The mean square radius and contact density of an electron screened by a frozen 1s cloud, for l = 0

One particle moves in the 3D continuum with H = −½∇² + V, where V = −7/r + (−1/r − 15/2) exp(−15r). Its lowest state with angular momentum l = 0 is ψ, with energy E₀. Enclose the mean square radius ⟨r²⟩ and the contact density 2π|ψ(0)|², using trial functions that are exp(−κr) times a polynomial of n terms. Bounds are rounded outwards. Widths are taken from the printed bounds; other table entries, intermediate steps and diagnostics use unrounded values.

The bound τ is rounded up, except where it multiplies another number. The table's energies E and the margin after “within” are rounded up too.

The cloud's potential is positive, so V ≥ −8/r, and the second l = 0 level is at least that Coulomb problem's, β = −8.

Take the radial trial function φ = g = exp(−8r). Averages over the density g²r² are [rᵏ exp(−μr)] = 2048(k + 2)!/(16 + μ)^(k + 3). Hφ = hg, with h = 1/r − 32 + (−1/r − 15/2) exp(−15r). So E = [h] ≈ 8 − 32 − 2048/961 − 1.031184 ≈ −27.162, and [h²] ≈ 739.698, which before rounding leaves the variance σ² ≈ 1.9077. By Temple and Eckart, φ's angle to ψ has tan θ ≤ τ = σ/(β − E) = 1.3812/19.162 ≈ 0.07208.

A small angle alone does not bound an unbounded A. But expanding ⟨ψ|A|φ⟩ about either state shows that their means differ by at most τ(Δ + Δ_ψ), where Δ and Δ_ψ are the standard deviations of A in φ and ψ. For A = r², φ has ⟨A⟩ = 3/64 ≈ 0.04688 and ⟨A²⟩ = 45/8192, so Δ = 0.05741. The gap limits ψ's spread: Aψ's excited part has the energy ½⟨A′²⟩, so Δ_ψ² ≤ ⟨A′²⟩/(2(β − E)) = 0.1044⟨r²⟩. The unknown X = ⟨r²⟩ then obeys X ≤ 0.05101 + 0.02329√X, so X ≤ 0.05656. From below, A ≥ 0 is enough (Weinhold): ⟨A⟩ ≥ ⟨ψ|A|φ⟩²/0.04688 ≥ (0.04688 − 0.07208×0.05741)²/(0.04688(1 + τ²)) ≈ 0.03876.

Schwinger's identity gives 2π|ψ(0)|² = ⟨V′⟩, so take A = V′ = 7/r² + (1/r² + 15/r + 225/2) exp(−15r), which lies between 0 and 8/r² ≤ 64T by Hardy's inequality. For l = 0, the kinetic energy T obeys T/2 − 8/r ≥ −64, so T ≤ 2(H + 64). The error δ = φ − ψ cos θ has ‖δ‖² ≤ τ²/(1 + τ²) = 0.00517 and, by Temple, ⟨δ|H − E₀|δ⟩ = E − E₀ ≤ σ²/(β − E) = 0.0996. So ⟨δ|T|δ⟩ ≤ 2(0.0996 + 0.00517×36.84) ≈ 0.580. In φ, ⟨A⟩ = 30073984/29791 ≈ 1009, and since √⟨A⟩ is a norm, cos θ √⟨A⟩ in ψ is within 6.10 of 31.77. That gives [650, 1450] for 2π|ψ(0)|².

Each row takes the round κ with the least τ, in a range set by a numerical estimate of ⟨r⟩, with round coefficients up to n = 2 and Ritz vectors beyond, all evaluated in exact rationals. The times leave out the search:
n | κ | ms | E | σ | τ | ⟨r²⟩ in φ | in ψ | ⟨V′⟩ in φ | in ψ
1 | 8 | 0.6 | −27.1622 | 1.38 | 0.0721 | 0.04688 | [0.0387, 0.0566] | 1009 | [650, 1450]
2 | 8 | 1 | −27.1902 | 1.06 | 0.0551 | 0.04832 | [0.0418, 0.0558] | 978.5 | [700, 1300]
3 | 17/2 | 2 | −27.2124 | 0.202 | 0.0106 | 0.05187 | [0.0505, 0.0534] | 943.0 | [889, 999]
4 | 9 | 3 | −27.2125 | 0.0628 | 0.00328 | 0.05181 | [0.05138, 0.05226] | 943.5 | [926, 961]
6 | 7 | 6 | −27.2125 | 0.0314 | 0.00164 | 0.05182 | [0.05161, 0.05205] | 943.6 | [935, 953]
8 | 11 | 11 | −27.2125 | 0.00336 | 0.000175 | 0.051823 | [0.051800, 0.051848] | 943.6 | [942.7, 944.6]
12 | 12 | 18 | −27.2125 | 1.97×10⁻⁵ | 1.03×10⁻⁶ | 0.05182337 | [0.05182323, 0.05182352] | 943.643 | [943.637, 943.649]

The last intervals are 0.00056% and 0.0013% of their middles wide. Finite differences (uncertified) give ⟨r²⟩ = 0.05182 and 2π|ψ(0)|² = 943.6, and the rest of the spectrum from −6.39, so β keeps 92% of the gap. The worked φ's true tan θ is 0.041, against 0.073. For ⟨r²⟩, the true Δ_ψ is 0.0645, against the last row's bound of 0.0735. The worked φ's own value at the origin would give 1024, and its ⟨V′⟩ is 1009.